Testing a 2-RDM bound against second-order perturbation theory: one N=O bond and two lone pairs of nitrosomethane with its C–N–O angle at 155°

Nitrosomethane (CH₃NO, SMILES CN=O), with its C–N–O angle set to 155°. Its heavy atoms lie in the xy plane. Bond lengths in Å: N–O 1.21. We keep 8 electrons in 6 localized RHF/cc-pVDZ orbitals, and freeze the other 16. Filled in the mean field: 1 = σ(N–O), 2 = sp(O), 3 = πz(N–O), 4 = p(O). Empty: 5 = πz*(N–O), 6 = σ*(N–O).

H = Σ h_pq E_pq + ½ Σ (pq|rs)(E_pq E_rs − δ_qr E_ps), where E_pq = a_p†a_q + b_p†b_q, and a and b annihilate up and down electrons. Our bounds are for this finite model, defined by these rounded integrals, with h_pq = h_qp, (pq|rs) = (qp|rs) = (rs|pq) and all others zero. Repulsion integrals under 3 were replaced by their mean field. All energies are in millihartree.
h11 = −5687, h22 = −5392, h33 = −4570, h44 = −5080, h55 = −3922, h66 = −4230, h12 = −388, h14 = 58, h16 = 708, h24 = −3, h26 = 121, h35 = 776, h46 = −16
(11|11) = 907, (11|22) = 557, (11|33) = 636, (11|44) = 646, (11|55) = 617, (11|66) = 815, (22|22) = 876, (22|33) = 577, (22|44) = 751, (22|55) = 508, (22|66) = 593, (33|33) = 584, (33|44) = 584, (33|55) = 560, (33|66) = 617, (44|44) = 798, (44|55) = 514, (44|66) = 641, (55|55) = 613, (55|66) = 626, (66|66) = 798
(12|12) = 19, (13|13) = 69, (14|14) = 50, (15|15) = 28, (16|16) = 202, (23|23) = 70, (24|24) = 128, (25|25) = 59, (26|26) = 52, (34|34) = 25, (35|35) = 177, (36|36) = 34, (45|45) = 16, (46|46) = 35, (56|56) = 43
(11|12) = 28, (11|14) = −10, (11|16) = −26, (11|26) = −85, (11|35) = −20, (22|14) = −5, (22|16) = −158, (22|24) = 3, (22|26) = 63, (22|35) = −205, (22|46) = 5, (33|12) = 23, (33|14) = −7, (33|16) = −51, (33|26) = −36, (33|35) = −66, (44|12) = 38, (44|14) = −8, (44|16) = −163, (44|26) = −13, (44|35) = −168, (44|46) = 6, (55|12) = 5, (55|14) = −7, (55|16) = 26, (55|26) = −43, (55|35) = 29, (66|12) = 16, (66|14) = −10, (66|16) = −27, (66|26) = −62, (66|35) = −24
(12|16) = −34, (12|26) = −21, (12|35) = −22, (13|15) = 5, (13|23) = 33, (13|25) = −34, (13|36) = −6, (13|56) = 48, (14|24) = 46, (14|46) = −36, (15|23) = −16, (15|25) = 6, (15|36) = 29, (15|56) = 10, (16|26) = −16, (16|35) = 146, (16|46) = −4, (23|25) = −63, (23|36) = −19, (23|56) = 16, (24|46) = −31, (25|36) = 10, (25|56) = −21, (26|35) = −25, (34|45) = −19, (35|46) = −4

To see why a bound on the energy E of the lowest singlet is loose, we weaken the correlation. Let F = Σ ε_p n_p, where ε is the diagonal of the Fock matrix, and replace H by F + λ(H − F). Does the bound get the energy right to second order in λ, and which conditions make it do so? The variational 2-RDM (two-electron reduced density matrix) lower bound, or bootstrap, is a semidefinite program. Its unknowns are the one- and two-body moments (expectation values), and it minimizes ⟨H⟩ under conditions that the true state meets. The moments that it finds, the minimizer, need not be those of any state. They can be taken real, and averaged over spin rotations and the changes of orbitals' signs that leave H unchanged. We start with the sum rules ⟨N⟩ = 8, ⟨E_pq N⟩ = 8⟨E_pq⟩ and ⟨S²⟩ = 0, and with ⟨O†O⟩ ≥ 0 for every O that removes two electrons (the P condition), adds two (Q) or moves one (G). At each step we try further conditions, shortlist them by their results, and from that list keep the cheapest that gains at least half as much as the best, as λ → 0 when we aim at weak coupling and otherwise at λ = 1. But if we aim at weak coupling and some get the second order right, we keep the cheapest of those.

For orbital 1, say, α1 = a1†a1, β1 = b1†b1, α1′ = 1 − α1, n1 = E11, m1 = 2 − n1, S1 is its spin, and z1 and s1 project on zero and single occupation. A configuration lists the number of electrons in each orbital. The upper bound comes from a trial state, here the lowest singlet eigenvector, at −24092.149. Its main configurations, with their weights rounded down, are 222200 94.5%, 220220 3.2%, 121211 1.1%, 022202 0.38%, 221210 0.30%, 211211 0.14%. Numbers are computed in floating point unless they are called proved. Proved bounds are rounded outwards. Unproved energies and gains can be off by 1 in their last digit, as we round them so that they add up. Working uses the printed numbers, an expectation value given without working uses the unrounded moments, and a 0 may be a small number rounded.

The ε_p = h_pp + Σ_i [2(pp|ii) − (pi|pi)], summed over filled i, are −1240, −963, −556, −523, 196 and 779. The mean-field determinant has ⟨H⟩ = −24011.
Second-order perturbation theory lowers the energy by λ² times the sum over excitations of a squared matrix element divided by the rise in F. That is 4(29² − 29·146 + 146²)/2771 ≈ 25.87 for 13→56, 177²/1504 ≈ 20.83 for 33→55, 202²/4038 ≈ 10.11 for 11→66, 4(10² − 10·(−25) + 25²)/2494 ≈ 1.56 for 23→56, 59²/2318 ≈ 1.50 for 22→55, 52²/3484 ≈ 0.78 for 22→66, 35²/2604 ≈ 0.47 for 44→66, 34²/2670 ≈ 0.43 for 33→66 and 0.66 for the rest, which add up to 62.21.

At λ = 1, ½ and ¼, the lowest singlet's energy less the determinant's, divided by λ², is −81.149, −69.585 and −65.539. The gaps that P, Q and G leave, divided by λ², are 3.004, 1.133 and 0.671. Their limit as λ → 0 comes from another semidefinite program, for the first- and second-order changes in the moments, and is 0.508. It isn't zero, so P, Q and G get even the second-order energy wrong.

Step 1. We aim at weak coupling, and look at λ = ¼, with the lowest eigenvector there as the trial state. We show a few of the moments, rounded, in units of 10⁻⁶. We mostly pick ones that differ a lot from the trial state's, or that a test below depends on.
moment | meaning | trial state | minimizer
z2 | sp(O) empty | 55 | 65
m1n5 | holes in σ(N–O) times electrons in πz*(N–O) | 646 | 791
n5n6 | electrons in πz*(N–O) times electrons in σ*(N–O) | 671 | 902
S2·S3 | spin correlation of sp(O) and πz(N–O) | 9 | 19
S2·S5 | spin correlation of sp(O) and πz*(N–O) | −12 | −25
E61² | a pair from σ(N–O) to σ*(N–O) | −26220 | −26891
E52E63 | electrons from sp(O) to πz*(N–O) and from πz(N–O) to σ*(N–O) | −9864 | −12412
Against the trial state, the minimizer changes the terms of H that move no electrons by +0.055. Among the others, it saves most on moving a pair from σ(N–O) to σ*(N–O) (−0.034), then two electrons from sp(O) and πz(N–O) to πz*(N–O) and σ*(N–O) (−0.025), then a pair from sp(O) to σ*(N–O) (−0.022).

To leading order, a double excitation's probability is the square of its amplitude, the moment that moves two electrons from given filled to given empty spin orbitals. So the sum of those squares, divided by half the number of excited electrons, should be at most 1 to that order. It is 0.997 in the trial state and 1.003 in the minimizer, which gets more amplitude than it pays for in excited electrons.

To find the numbered tests, we scan thousands of simple inequalities at the minimizer, and pick a few that it breaks, favouring short ones with a large estimated gain.

(1) The spin of sp(O) can't pair fully with πz*(N–O) and σ*(N–O) at once. They have spin j ≤ 1, and its product with a spin ½ is at least −(j + 1)/2. So S2·(S5 + S6) ≥ −s2.
⟨s2 + S2·S5 + S2·S6⟩ = 40 + (−25) + (−28) = −13, which is impossible. The trial state gives 7.7.

(2) W = S2·S6 − 3 S2·S3 vanishes unless sp(O) has an unpaired electron. If only orbital 6 has one too, W ≥ −¾, and if only 3 has, W ≥ −¾. If both have, W is −½ in the quartet and ½ ± ½√13 in the doublets. So, rounding down, W ≥ −(11/8) s2.
⟨(11/8) s2 + S2·S6 − 3 S2·S3⟩ = (11/8)(40) + (−28) − 3(19) = −30, which is impossible. The trial state gives 13.3.

Erdahl's T1 condition is ⟨O†O + OO†⟩ ≥ 0 for any sum O of products of three annihilators. The three-body terms cancel. T2 is like T1, but for products of a creator followed by two annihilators. T2′ extends T2 by letting each of its two squares add its own single annihilators, on any of the same orbitals, to O. Three sets in braces give the orbitals for each of O's three factors. Doublet or quartet limits O to that spin. We can ask that a few orbitals have a positive reduced density matrix, with only the electron numbers and spins that the other orbitals can complete. Its higher moments are new unknowns, shared with any other condition on those orbitals.
A condition's cost is its number of Lagrange multipliers: one for an equation or inequality, and r(r + 1)/2 for each spin block with r rows, which makes 2034 for P, Q and G.
Several candidates are chosen in advance, with each factor on all the filled or all the empty orbitals. They include two blocks of T2′ that we already expect, together, to get the second order right. To search for good orbitals for another condition, we estimate the gains of many choices at the λ that we look at, solve with up to three of the most promising, and list the best at that λ. Other candidates may just take the orbitals of a numbered test. In all we solve with 14 conditions, and list 12.
condition | cost | gap/λ² at 1 | at ½ | at ¼ | as λ → 0
density matrix of {2,5,6} | 91 | 2.910 | 0.816 | 0.391 | 0.269
(2) for every choice of orbitals | 120 | 2.967 | 1.115 | 0.643 | 0.452
quartet T1 | 210 | 3.004 | 1.133 | 0.671 | 0.508
T2′ on {1,2,3,4}†{5,6}{5,6} | 416 | 2.713 | 0.843 | 0.397 | 0.236
quartet T2 on {2,3,6}†{1,3,5,6}{2,3,5,6} | 465 | 2.146 | 0.584 | 0.263 | 0.161
density matrix of {1,2,4,6} | 507 | 2.358 | 0.597 | 0.240 | 0.141
T1 on {1,2,3,4}{1,2,3,4}{5,6} | 606 | 2.799 | 1.011 | 0.608 | 0.440
T2 on {5,6}†{1,2,3,4}{1,2,3,4} | 606 | 3.004 | 1.133 | 0.671 | 0.508
T2′ on {1,2,3}†{1,2}{5,6} | 673 | 2.582 | 0.755 | 0.348 | 0.210
T2′ on {5,6}†{1,2,3,4}{1,2,3,4} | 1068 | 2.724 | 0.885 | 0.456 | 0.274
T2′ on {1,2,3,4}†{5,6}{5,6} plus T2′ on {5,6}†{1,2,3,4}{1,2,3,4} | 1484 | 2.524 | 0.639 | 0.217 | 0.000
T2 on {1,2,3,4}†{1,2,3,4}{5,6} | 2608 | 2.335 | 0.540 | 0.182 | 0.080
The cheapest that gets the second order right, to these digits, is T2′ on {1,2,3,4}†{5,6}{5,6} plus T2′ on {5,6}†{1,2,3,4}{1,2,3,4}. We keep T2′ on {1,2,3,4}†{5,6}{5,6} plus T2′ on {5,6}†{1,2,3,4}{1,2,3,4}.

Step 2. We aim at full strength, and look at λ = 1. The unit is now 10⁻⁵.
moment | meaning | trial state | minimizer
n5 | electrons in πz*(N–O) | 8368 | 8953
z3 | πz(N–O) empty | 3305 | 3627
z4 | p(O) empty | 41 | 60
m3n5 | holes in πz(N–O) times electrons in πz*(N–O) | 14704 | 15927
E53² | a pair from πz(N–O) to πz*(N–O) | −35147 | −36418
Against the trial state, the minimizer changes the terms of H that move no electrons by +4.98. Among the others, it saves most on moving a pair from πz(N–O) to πz*(N–O) (−2.25), then two electrons from σ(N–O) and πz(N–O) to πz*(N–O) and σ*(N–O) (−1.81), then a pair from σ(N–O) to σ*(N–O) (−1.36).

(3) This tests the amplitude for moving two electrons from πz(N–O) and πz*(N–O) to σ(N–O) and σ*(N–O) with the T2 operators u = b3†a1a6, v = b3†a3a5 and w = b1†a1a5, writing (u,v) for ⟨u†v + vu†⟩.
(u,u) = ⟨α1β3′α6 + α1′β3α6′⟩ = ⟨α1′ − α1′β3′ − α1′α6 + β3′α6⟩ = 1107 − 542 − 1075 + 553 = 43
(v,v) = ⟨α3β3′α5 + α3′β3α5′⟩ = ⟨α3′ − α3′β3′ − α3′α5 + β3′α5⟩ = 4347 − 3627 − 4291 + 3673 = 102
(w,w) = ⟨α1β1′α5 + α1′β1α5′⟩ = ⟨α1′ − α1′β1′ − α1′α5 + β1′α5⟩ = 1107 − 482 − 349 + 533 = 809
(u,v) = ⟨a1†a6†a5a3⟩ = −42
(u,w) = ⟨−a6†b1†b3a5⟩ = 217
(v,w) = ⟨−a1†b3†b1a3⟩ = −294
For O = 2u − 2v − w, (O,O) = 4(43) + 4(102) + 809 − 8(−42) − 4(217) + 4(−294) = −319, which is impossible. The trial state gives 215.

(4) The spin of πz*(N–O) can couple to p(O) only while that holds one electron, and S4·S5 is −¾ in a singlet and ¼ in a triplet. So S4·S5 ≥ −¾ s4.
⟨¾ s4 + S4·S5⟩ = ¾(4) + (−22) = −19, which is impossible. The trial state gives 1.2.

Braces limit O to some orbitals.
We solve with 13 conditions, and list 7.
condition | cost | gap/λ² at 1 | at ½ | at ¼ | as λ → 0
(4) for every choice of orbitals | 30 | 2.503 | 0.637 | 0.217 | 0.000
T1 on {1,2,3,4}{5,6}{5,6} | 146 | 2.502 | 0.637 | 0.217 | 0.000
T2 on {1,3}†{1,3}{5,6} | 172 | 2.393 | 0.605 | 0.204 | 0.000
T1 on {1,2,3,4}{1,2,3,4}{5,6} | 606 | 2.373 | 0.591 | 0.192 | 0.000
T2′ on {1,2,5} | 606 | 2.427 | 0.590 | 0.197 | 0.000
T2 on {1,2,3,6}†{1,3}{3,5,6} | 1200 | 1.895 | 0.468 | 0.146 | 0.000
quartet T2 on {1,2,3,5,6} | 1275 | 1.067 | 0.229 | 0.057 | 0.000
We keep quartet T2 on {1,2,3,5,6}.

In one more step we find no promising test that differs much from the earlier ones. We solve with 11 conditions, but the one that we would keep narrows the gap at λ = 1 by only 1%. We stop without it.

At λ = 1 the gap is now 1.067, and the error in the second-order energy has gone from 0.508 to 0.000. Leaving out each addition in turn would lose 0.009 and 1.457 at λ = 1. For comparison, P, Q and G would leave 1.548 with all of T1 at a cost of 2695, or 0.072 with all of T2′ at a cost of 30201.

For the conditions that we kept, the Lagrange multipliers write H as a constant plus terms with nonnegative expectation values (a sum-of-squares certificate, too long to print). Rounding them and the trial state, checking in exact arithmetic and rounding the result outwards proves −24093.216 ≤ E ≤ −24092.148.
Evaluating the certificate in the trial state shows where the remaining gap is, rounded so as to add up: 0.072 in P, 0.141 in Q, 0.569 in G, 0.055 in T2′ on {1,2,3,4}†{5,6}{5,6} plus T2′ on {5,6}†{1,2,3,4}{1,2,3,4} and 0.230 in quartet T2 on {1,2,3,5,6}.